An off-centre donor in a parabolic well and a perpendicular magnetic field

The confinement has ω_z = 1, and B = 1 lies along z. In effective atomic units and without spin, H = ½(p + A)² + ½(z − 2)² − 1/r, with A = (−½y, ½x, 0). Enclose E, the lowest level with L_z = m = 0, in the 3D continuum.

Bounds, including intermediate ones, are rounded outwards (lower ones down, upper ones up). Gaps and percentages come from the printed numbers.

In this sector H = H₀ − 1/r with H₀ = ½p² + 0.125ρ² + ½z² − 2z + 2, where ρ² = x² + y². Its transverse frequency is 0.5. Its spectrum in the sector starts at E₀ = 0.5 + 0.5·1 = 1.

Dropping the harmonic terms leaves the Coulomb level n = 1, so E ≥ −1/2. By the diamagnetic inequality, 0.355(p + A)² − 1/r ≥ −0.5/0.71. The rest of H is at least 0.4142, so E ≥ −0.2901. Giving 0.36p² to the attraction puts its level n = 1 at −0.5/0.72. Then H₀ − 0.36p² starts at 1·√0.28 ≥ 0.5291. Together, E ≥ −0.1654. From above, the trial function e^(−λr) with nℓ = 1s has ⟨H⟩ = 0.5λ² − λ + 2 + 0.75/λ², and λ = 1.5 gives E ≤ 1.9584.

To prove E ≥ ε, show that H − ε has no negative eigenvalue. For a share t of the kinetic energy, write H − ε = [t(p² + λ²)/2 − 1/r] + W. The bracket is diagonal in the Sturmians, which are Coulomb functions with the common exponent λ and ⟨1/r⟩ = 1. Its entries are tλn − 1, with n = radial nodes + ℓ + 1, so only the first few are negative. If W ≥ 0, then W ≥ WP(PWP)⁻¹PW for any projector P (Aronszajn), and with P on a few Sturmians that leaves a finite matrix. For one function φ, with w = ⟨s, Wφ⟩ on each Sturmian s, the determinant changes sign, so that one negative eigenvalue is lifted, if ⟨φ, Wφ⟩ + Σw²/(tλn − 1) < 0. Sturmians left out of a table have w = 0.

Take t = 0.3, λ = 2 and ε = 0.23. Then H₀ − 0.15p² starts at 1·√0.7 ≥ 0.83666. That is at least ε + tλ²/2 = 0.83, so W ≥ 0. For the single Sturmian φ with nℓ = 1s,
  Wφ = [1.4/r − 0.23 + 0.125ρ² + ½z² − 2z]φ.
The table has each operator's element between s and φ at λ = 1. By scaling, w is their sum with the weights −0.23/2 = −0.115, 0.125/2³ = 0.015625, 0.5/2³ = 0.0625 and −2/2² = −0.5, plus 1.4 for s = φ.
s (nℓ) | overlap | ρ² | z² | z | w | tλn − 1 | w²/(tλn − 1)
1s | 1 | 2 | 1 | 0 | 1.379 | −0.4 | −4.754
2s | −√2/2 | −3√2 | −3√2/2 | 0 | −0.1176 | 0.2 | 0.06915
2p | 0 | 0 | 0 | √2 | −0.7071 | 0.2 | 2.500
3s | 0 | 2√3 | √3 | 0 | 0.1624 | 0.8 | 0.03297
3p | 0 | 0 | 0 | −√2/2 | 0.3536 | 0.8 | 0.1563
3d | 0 | −√6 | √6 | 0 | 0.1148 | 0.8 | 0.01647
4s | 0 | −1 | −1/2 | 0 | −0.04688 | 1.4 | 0.0016
4d | 0 | 1 | −1 | 0 | −0.04688 | 1.4 | 0.0016
The last column and ⟨φ, Wφ⟩ = 1.379 add up to −0.60 < 0. That lifts the bracket's only negative entry, so E ≥ 0.23.

A mixture φ = Σ c·s does better, at t = 0.43, λ = 1.3 and ε = 0.37. Then H₀ − 0.215p² starts at 1·√0.57 ≥ 0.75498. That covers ε + tλ²/2 = 0.73335. With ⟨X⟩ for ⟨s, Xφ⟩ at λ = 1.3,
  w = ⟨s, Wφ⟩ = 0.741·n·c + 0.785⟨1⟩ + 0.125⟨ρ²⟩ + 0.5⟨z²⟩ − 2⟨z⟩.
s (nℓ) | c | ⟨1⟩ | ⟨ρ²⟩ | ⟨z²⟩ | ⟨z⟩ | w | tλn − 1 | w²/(tλn − 1)
1s | 20 | 14.84 | 16.28 | 8.138 | 4.184 | 24.21 | −0.441 | −1329
2s | 1 | −9.34010 | −32.2498 | −16.1249 | −8.87574 | −0.1922 | 0.118 | 0.31
2p | 5 | 7.692 | 13.65 | 20.48 | 14.96 | −4.526 | 0.118 | 173.6
3s | 0 | −0.94211 | 22.615 | 11.308 | 7.2470 | −6.753 | 0.677 | 67.36
3p | 0 | −3.8462 | −20.482 | −30.724 | −6.0013 | −8.939 | 0.677 | 118.0
3d | 0 | 0 | −18.36 | 18.36 | 10.25 | −13.62 | 0.677 | 274.0
4s | 0 | 0 | −3.310 | −1.655 | −2.092 | 2.943 | 1.236 | 7.007
4p | 0 | 0 | 12.95 | 19.43 | −0.9356 | 13.20 | 1.236 | 141.0
4d | 0 | 0 | 5.241 | −5.241 | −4.184 | 6.403 | 1.236 | 33.17
4f | 0 | 0 | −17.272 | 17.272 | 0 | 6.477 | 1.236 | 33.94
5s | 0 | 0 | −1.439 | −0.7197 | 0 | −0.5397 | 1.795 | 0.16
5p | 0 | 0 | −3.053 | −4.580 | 0 | −2.672 | 1.795 | 4.0
5d | 0 | 0 | 1.204 | −1.204 | 0 | −0.4515 | 1.795 | 0.11
5f | 0 | 0 | 6.107 | −6.107 | 0 | −2.290 | 1.795 | 2.9
Here Σ cw = 461.4 and the last column sums to −473.4. Their total is negative, so E ≥ 0.37.

Now P takes all Sturmians with n ≤ N. The upper bound is Rayleigh–Ritz's in the same shells, with its own λ, and both are checked in interval arithmetic.
N | functions | λ | t | lower | upper | gap/binding | seconds, given λ
1 | 1 | 2 | 0.3 | 0.23 | 2.0 | 3.6 | 0.01
2 | 3 | 1.8 | 0.25 | 0.461 | 0.92 | 0.94 | 0.01
3 | 6 | 1.9 | 0.214 | 0.500 | 0.611 | 0.23 | 0.01
5 | 15 | 1.9 | 0.2102 | 0.5091 | 0.522 | 0.026 | 0.02
7 | 28 | 1.9 | 0.2098 | 0.51016 | 0.5116 | 0.0029 | 0.02
10 | 55 | 2.5 | 0.1344 | 0.510269 | 0.510373 | 2.1e-4 | 0.04
14 | 105 | 3 | 0.09768 | 0.5103013 | 0.51030584 | 9.3e-6 | 0.1
20 | 210 | 4 | 0.057 | 0.5103054079 | 0.5103054155 | 1.6e-8 | 0.07
The binding energy obeys 0.4896945845 ≤ E₀ − E ≤ 0.4896945921, and relative gaps use its lower end. The earlier lower bounds fall short of the best upper one by 206% (free atom), 163% (diamagnetic inequality), 138% (shared kinetic energy), 57% (one-function projection) and 29% (mixture). For a host like ZnSe (mass 0.16, permittivity 9) the energy unit is 53.8 meV, so this level lies about 26.3 meV below E₀ at 74.3 T.

Perturbation theory from −1/2 adds 2.75 at first order, and −129/64 (ℓ = 0), −9 (ℓ = 1) and −0.46875 (ℓ = 2) at second order. Its total, −9.23, is below the best lower bound by 1990% of the binding energy.

Keeping only the lowest angular momenta, at N = 10 and the same λ, with t searched afresh:
max ℓ | its weight in ψ at N = 20 (uncertified) | lower | upper
0 | 0.3838 | 0.19 | 2.0
1 | 0.4536 | 0.445 | 0.86
2 | 0.1467 | 0.5053 | 0.556
3 | 0.0154 | 0.50986 | 0.5128
4 | 2.4e-4 | 0.51000 | 0.5115

The best Ritz function's moments (uncertified), with the first trial's in brackets, are ⟨1/r⟩ ≈ 0.547 (1.50), ⟨ρ²⟩ ≈ 1.66 (0.889), ⟨z²⟩ ≈ 3.59 (0.444) and ⟨z⟩ ≈ 1.74 (0).

Other levels, bounded the same way:
sector | level | lower | upper | level − E ≥ | ≤
m = −1 | 1 | 0.60884 | 0.60885 | 0.09853 | 0.09855
m = −2 | 1 | 0.65980 | 0.65984 | 0.14949 | 0.14954
m = −3 | 1 | 0.69421 | 0.69424 | 0.18390 | 0.18394

The sector's lowest level of H + gz is concave in g, and its slope is the mean ⟨z⟩. So the chords between lower bounds at ±g and E ≤ 0.5103054155 enclose that mean.
g | lower at g | lower at −g | mean ≥ | ≤
0.6 | 1.3217164449 | −0.7529229380 | 1.35 | 2.11
0.06 | 0.6123177433 | 0.4036937594 | 1.700 | 1.777
0.006 | 0.5207144730 | 0.4998503423 | 1.7348 | 1.7426